Counting the levels of a three-quarter-power potential for bottomonium

In the continuum in three dimensions, H = −0.2∇² + V(r), in GeV and GeV⁻¹, for two quarks of mass 5, with V(r) = −0.6/r^(3/4) + 0.3r^(3/4). For E = 1.2, 1 and 0.7, limit the number N(ℓ) of levels below E with angular momentum ℓ, and the total Σ(2ℓ + 1)N(ℓ).

Limits and their constants are rounded outwards to the digits shown (lower ones down, upper ones up), before being turned into whole counts. The tables' limits and the percentages come from the printed numbers.

In t = ln r, N(ℓ) counts the levels of −d²/dt² − q below −λ², where λ = ℓ + ½ and q = r²(E − V)/0.2. At E = 1.2, q = 3r^(5/4) + 6r² − 1.5r^(11/4), which peaks at r ≈ 4.7 and vanishes at 7.32. As q ≤ 47.54 ≤ 7.5², only ℓ ≤ 6 can count (Hardy). Each nodal interval needs its own share of ∫q₊^p dt, where q₊ = max(q, 0) (Bargmann for p = 1, otherwise Glaser–Martin–Grosse–Thirring):
∫q₊ dt ≈ 59.578, times 1/2, gives N ≤ 29.79/λ
∫q₊² dt ≈ 1891.1, times 3/16, gives N ≤ 354.6/λ³
∫q₊⁴ dt ≈ 2937800, times 945/8192, gives N ≤ 338900/λ⁷
∫√q₊ dt ≈ 13.712, times 2/π, gives N ≤ 8.73, as V is monotonic (Calogero–Cohn)
Solvable wells in t, with y ∝ r^b, give both limits. Morse's c + A(2y − y²) has ⌈(√A − √(λ² − c))/|b| − ½⌉ levels. Pöschl and Teller's c + Ay/(1 + y)² has ⌈(√(A + b²/4) − 2√(λ² − c))/b − ½⌉ levels. A negative count means none. Interval arithmetic proves:
(a) Aimed at ℓ = 4, y = (r/4.7)^(3/2) allows q ≥ −7.48 + 55(2y − y²), so N ≥ ⌈4.444 − 2√(λ² + 7.48)/3⌉.
(b) Aimed at ℓ = 0, y = (r/4.5)^(3/2) allows q ≥ −2.2 + 46(2y − y²), so N ≥ ⌈4.021 − 2√(λ² + 2.2)/3⌉.
(c) Aimed at ℓ = 4, y = (r/4.2)⁴ allows q ≤ 13.65 + 160y/(1 + y)², so N ≤ ⌈2.702 − √(λ² − 13.65)/2⌉ for λ² > 13.65.
(d) Aimed at ℓ = 0, y = (r/4.7)^(5/4) allows q ≤ 48(2y − y²), so N ≤ ⌈5.043 − 4λ/5⌉.
The table has the three integral limits that depend on λ, which are to be rounded down, and the lettered ones, which are to be rounded up. Then come the range that all the limits prove, Calogero and Cohn's included, and the true N from a validated node count.
ℓ | p=1 | p=2 | p=4 | (a) | (b) | (c) | (d) | proved | N
0 | 59.6 | 2840 | 43400000 | 2.59 | 2.97 | none | 4.65 | 3–5 | 4
1 | 19.9 | 106 | 19900 | 2.36 | 2.61 | none | 3.85 | 3–4 | 3
2 | 11.92 | 22.7 | 556 | 1.97 | 2.08 | none | 3.05 | 3–4 | 3
3 | 8.52 | 8.28 | 52.7 | 1.48 | 1.48 | none | 2.25 | 2–3 | 2
4 | 6.62 | 3.90 | 9.07 | 0.93 | 0.86 | 1.42 | 1.45 | 1–2 | 2
5 | 5.42 | 2.14 | 2.23 | 0.34 | 0.22 | 0.67 | 0.65 | 1 | 1
6 | 4.59 | 1.30 | 0.70 | −0.26 | −0.43 | 0.03 | −0.15 | 0 | 0
The total, 71, is bracketed by 3 + 9 + 15 + 14 + 9 + 11 = 61 and 5 + 12 + 20 + 21 + 18 + 11 = 87. For ℓ ≤ 6, Bargmann alone allows 388, and all the integrals 177. Numerically, as λ rises from ½, N drops at λ ≈ 1.29, 2.90, 4.51 and 6.10. These have Σλ ≈ 14.80 and Σλ³ ≈ 345.3, which are 50% and 97% of their Lieb–Thirring limits, 29.79 and 354.6.

At E = 1, q = 3r^(5/4) + 5r² − 1.5r^(11/4), which peaks at r ≈ 3.9 and vanishes at 6.04. As q ≤ 29.19 ≤ 5.5², only ℓ ≤ 4 can count. The integrals are about 37.262, 724.29, 423620 and 10.984, so N ≤ 18.64/λ, 135.9/λ³, 48870/λ⁷ and 6.993.
(a) Aimed at ℓ = 0, y = (r/3.7)^(3/2) allows q ≥ −0.94 + 28(2y − y²), so N ≥ ⌈3.027 − 2√(λ² + 0.94)/3⌉.
(b) Aimed at ℓ = 0, y = (r/3.9)^(5/4) allows q ≤ 30(2y − y²), so N ≤ ⌈3.882 − 4λ/5⌉.
ℓ | p=1 | p=2 | p=4 | (a) | (b) | proved | N
0 | 37.3 | 1090 | 6260000 | 2.29 | 3.49 | 3–4 | 3
1 | 12.5 | 40.3 | 2870 | 1.83 | 2.69 | 2–3 | 2
2 | 7.46 | 8.70 | 80.1 | 1.23 | 1.89 | 2 | 2
3 | 5.33 | 3.17 | 7.60 | 0.60 | 1.09 | 1–2 | 1
4 | 4.15 | 1.50 | 1.31 | −0.05 | 0.29 | 0–1 | 1
The total, 35, is bracketed by 3 + 6 + 10 + 7 = 26 and 4 + 9 + 10 + 14 + 9 = 46.

At E = 0.7, q = 3r^(5/4) + 3.5r² − 1.5r^(11/4), which peaks at r ≈ 2.7 and vanishes at 4.33. As q ≤ 12.87 ≤ 4.5², only ℓ ≤ 3 can count. The integrals are about 17.104, 146.00, 16568 and 7.6240, so N ≤ 8.552/λ, 27.38/λ³, 1912/λ⁷ and 4.86.
(a) Aimed at ℓ = 2, y = (r/2.7)^(3/2) allows q ≥ −0.27 + 13(2y − y²), so N ≥ ⌈1.903 − 2√(λ² + 0.27)/3⌉.
(b) Aimed at ℓ = 0, y = (r/2.6)^(3/2) allows q ≥ −0.05 + 12(2y − y²), so N ≥ ⌈1.809 − 2√(λ² + 0.05)/3⌉.
(c) Aimed at ℓ = 0, y = (r/2.7)^(5/4) allows q ≤ 13(2y − y²), so N ≤ ⌈2.385 − 4λ/5⌉.
ℓ | p=1 | p=2 | p=4 | (a) | (b) | (c) | proved | N
0 | 17.2 | 220 | 245000 | 1.42 | 1.44 | 1.99 | 2 | 2
1 | 5.71 | 8.12 | 112 | 0.84 | 0.79 | 1.19 | 1–2 | 1
2 | 3.43 | 1.76 | 3.14 | 0.20 | 0.13 | 0.39 | 1 | 1
3 | 2.45 | 0.64 | 0.30 | −0.46 | −0.53 | −0.41 | 0 | 0
The total, 10, is bracketed by 2 + 3 + 5 = 10 and 2 + 6 + 5 = 13.